Weighted clusters for a compass–Heisenberg-type model on the bond-decorated hyperhoneycomb lattice, K = (−1, −1), J = 0.2

Spins 1/2 with Pauli matrices σ = (X, Y, Z) sit on the infinite hyperhoneycomb lattice with an extra site on every bond. Its 3D cell has ten sites (A1 to A4, B1, B2, C1 to C4), and C3(0,0,1) is C3 shifted by (0,0,1) cells. Each cell's twelve bonds form two symmetry classes:
class 1, K₁ = −1: x-bonds A1–B1, A4–B2; y-bonds A2–B2, A3–B1 (making three-site paths)
class 2, K₂ = −1: x-bonds A2–C1, A2–C2, A3–C3(0,0,1), A3–C4; y-bonds A1–C1, A1–C2(0,1,0), A4–C3, A4–C4(1,0,−1) (making chains)
H = Σ K σᵞᵢσᵞⱼ + J Σ σᵢ·σⱼ counts each bond once, with J = 0.2. Here γ is the bond's own axis. Bound the ground-state energy per site, e.

Bounds are rounded outwards (lower ones down, upper ones up). Unless stated otherwise, gaps and percentages come from the printed numbers.

Let k₁, k₂ be the means of ⟨σᵞσᵞ⟩ over each class and c₁, c₂ those of ⟨σ·σ⟩ over each class. Then e = −0.4 k₁ − 0.8 k₂ + 0.08 c₁ + 0.16 c₂. A symmetry that permutes the bonds' axes permutes X, Y and Z with them, by a rotation that includes time reversal if the permutation is odd. One bond is diagonal in Bell states, with levels 0.4, 1.2, −0.8, −0.8. Term by term, e ≥ −(6/5) × 0.8 = −0.9600.

Any state bounds e from above. These repeat a unit along the given cell vectors, perhaps with commuting or disjoint gates on top, so that interval arithmetic can evaluate them on the infinite lattice.
optimized unit | repeated by | e ≤
ten unentangled spins | (1,0,0) (0,1,0) (0,0,1) | −0.6118
ten spins with 12 commuting gates exp(−iθSᶻSᶻ), one a bond, in local axes | (1,0,0) (0,1,0) (0,0,1) | −0.6569
two 10-site clusters | (1,0,0) (0,2,0) (0,1,−1) | −0.6613
two 10-site clusters joined by two 4-site and four 3-site gates | (1,1,−2) (1,0,0) (0,1,0) | −0.6622

For Anderson's cluster bound, spread one cell's total couplings, −4 for k₁, −8 for k₂, 0.8 for c₁ and 1.6 for c₂, over the matching terms in a cluster, to make an operator W. Averaged over its symmetry copies, ⟨W⟩ = 10e in the ground state, so e ≥ λ/10 for its lowest eigenvalue λ. The weights can be tuned, and other terms added with weights that cancel over equivalent places, since neither changes that average. These are six of 47 clusters tried with tuned weights, each the best trade-off of bound and simplicity in its size range, except III, picked as a weaker contrast:
I, C1 with its two neighbours and two further sites: C1, A1, A2, B1, B2
II, A1 with its three neighbours and three further sites: A1, B1, A3, C1, C2(0,1,0), A2, A2(0,1,0)
III, B1 with its two neighbours and four further sites: B1, A1, A3, C1, C4, C2(0,1,0), C3(0,0,1)
IV, A1 with its three neighbours and five further sites: A1, B1, A3, C1, C2(0,1,0), A2, A2(0,1,0), B2, B2(0,1,0)
V, B1 with its two neighbours and eight further sites: B1, A1, A3, C1, C4, C2(0,1,0), C3(0,0,1), A2, A2(0,1,0), A4(0,0,1), A4(−1,0,1)
VI, A1 with its three neighbours and nine further sites: A1, B1, A3, C1, C2(0,1,0), A2, A2(0,1,0), B2, B2(0,1,0), C4, C3(0,0,1), A4(0,0,1), A4(−1,0,1)

The table has certified lower bounds on e, with the number of free weights in brackets. The gap is from a row's best bound to the best trial state's energy, relative to that energy's magnitude, 0.6622.
cluster | sites | bonds by class | equal weights | tuned weights | added pair terms | added four-site terms | gap | seconds
I | 5 | 2+2 | −0.7039 | none free | none free | none free | 6.3% | <0.1
II | 7 | 2+4 | −0.7088 | −0.6897 (4) | −0.6869 (10) | none free | 3.7% | 0.3
III | 7 | 2+4 | −0.7527 | none free | none free | none free | 14% | 0.1
IV | 9 | 4+4 | −0.7244 | −0.6842 (6) | −0.6798 (21) | not run | 2.7% | 0.7
V | 11 | 2+8 | −0.6938 | −0.6789 (2) | −0.6767 (5) | not run | 2.2% | 0.8
VI | 13 | 4+8 | −0.7148 | −0.6768 (10) | −0.6734 (58) | not run | 1.7% | 50
On VI, tuned weights close 72% of the gap from −0.7148 and added pair terms 6.5%. The 5 sites of I beat the 7 of III by 0.0488.

Number the sites of V from 1 to 11. Each row's terms share its weight evenly.
for | terms | equal weight | mean in a ground state of that W | tuned weight
k₁ | 1–2, 1–3 | −4 | 0.646 | −4
k₂ | 2–4, 2–6, 3–5, 3–7 | −4 | 0.474 | −5.4
k₂ | 4–8, 5–11, 6–9, 7–10 | −4 | 0.830 | −2.6
c₁ | 1–2, 1–3 | 0.8 | 0.353 | 0.8
c₂ | 2–4, 2–6, 3–5, 3–7 | 0.8 | 0.039 | 1.1
c₂ | 4–8, 5–11, 6–9, 7–10 | 0.8 | 0.688 | 0.5
Equal weights let k₂ be 0.474 on 2–4 but 0.830 on the equivalent 4–8. Tuning gives these two terms the weights −1.4 and −0.65, and both means become 0.651 in a mixture of the tuned W's lowest states. With these rounded weights, interval Cholesky factorization proves W ≥ −6.7893, so e ≥ −0.6790. The table's −0.6789 comes from a separate certificate, with the weights tuned to seven decimals.

That optimum still tells apart operators that the lattice makes equivalent. Added terms equalize the sets (a) and (b) in turn, each the best of up to four tried, using two of the three further free weights.
set | added terms | mean just before its turn | weight
(a) | X₂X₄, X₂X₆, Y₃Y₅, Y₃Y₇ | −0.491 | 0.4
(a) | X₇X₁₀, X₅X₁₁, Y₄Y₈, Y₆Y₉ | −0.616 | −0.4
(b) | X₂X₈, X₂X₉, Y₃Y₁₀, Y₃Y₁₁ | −0.480 | −0.6
(b) | X₃X₁₀, X₃X₁₁, Y₂Y₈, Y₂Y₉ | −0.447 | 0.6
The six earlier weights are now −4, −5.3, −2.7, 0.8, 1.2, 0.4. With this rounding, W ≥ −6.7672, so e ≥ −0.6768, a gain of 0.0022. With unrounded weights, the two steps bring 59% and 41% of the gain. The table's −0.6767 comes from a separate certificate, with all five free weights tuned to seven decimals.

The best lower bound is the table's entry for VI with added pair terms, whose certificate isn't printed. So −0.6734 ≤ e ≤ −0.6622, which is 0.0504 to 0.0616 below the unentangled state's −0.6118. Diagonalizing 10 sites with periods (1,0,0) (0,1,0) (0,0,1) gives an uncertified −0.6749, which the lower bound rules out for the infinite lattice.
uncertified mean | optimum of cluster VI | best trial state | difference × coefficient in e
k₁ | 0.5751 | 0.5551 | 0.0080
k₂ | 0.6453 | 0.6352 | 0.0081
c₁ | 0.2119 | 0.1825 | −0.0024
c₂ | 0.3503 | 0.3337 | −0.0027
The last column adds up to 0.0110, which differs from cluster VI's gap of 0.0112 owing to rounding.

Retuning cluster V, without added terms, at other values of J gives these bounds, beside its uncertified means:
J | e ≥ | k₁ | k₂ | c₁ | c₂
−0.4 | −1.2072 | 0.58 | 0.65 | 0.95 | 0.95
−0.2 | −0.9821 | 0.59 | 0.66 | 0.92 | 0.93
0 | −0.7672 | 0.59 | 0.66 | 0.60 | 0.67
0.4 | −0.6175 | 0.56 | 0.60 | 0.14 | 0.22
0.6 | −0.7371 | −0.12 | −0.14 | −1.22 | −1.27
1 | −1.4201 | −0.34 | −0.33 | −1.47 | −1.53
Used as a trial state at another J, the original ground state has energy e + (0.4 c₁ + 0.8 c₂)(J − 0.2), which can't be below that row's bound. Since e ≤ −0.6622, J = 0.4 gives 0.4 c₁ + 0.8 c₂ ≥ (−0.6175 + 0.6622)/0.2 ≥ 0.223 and J = 0 gives 0.4 c₁ + 0.8 c₂ ≤ (−0.7672 + 0.6622)/(−0.2) ≤ 0.525.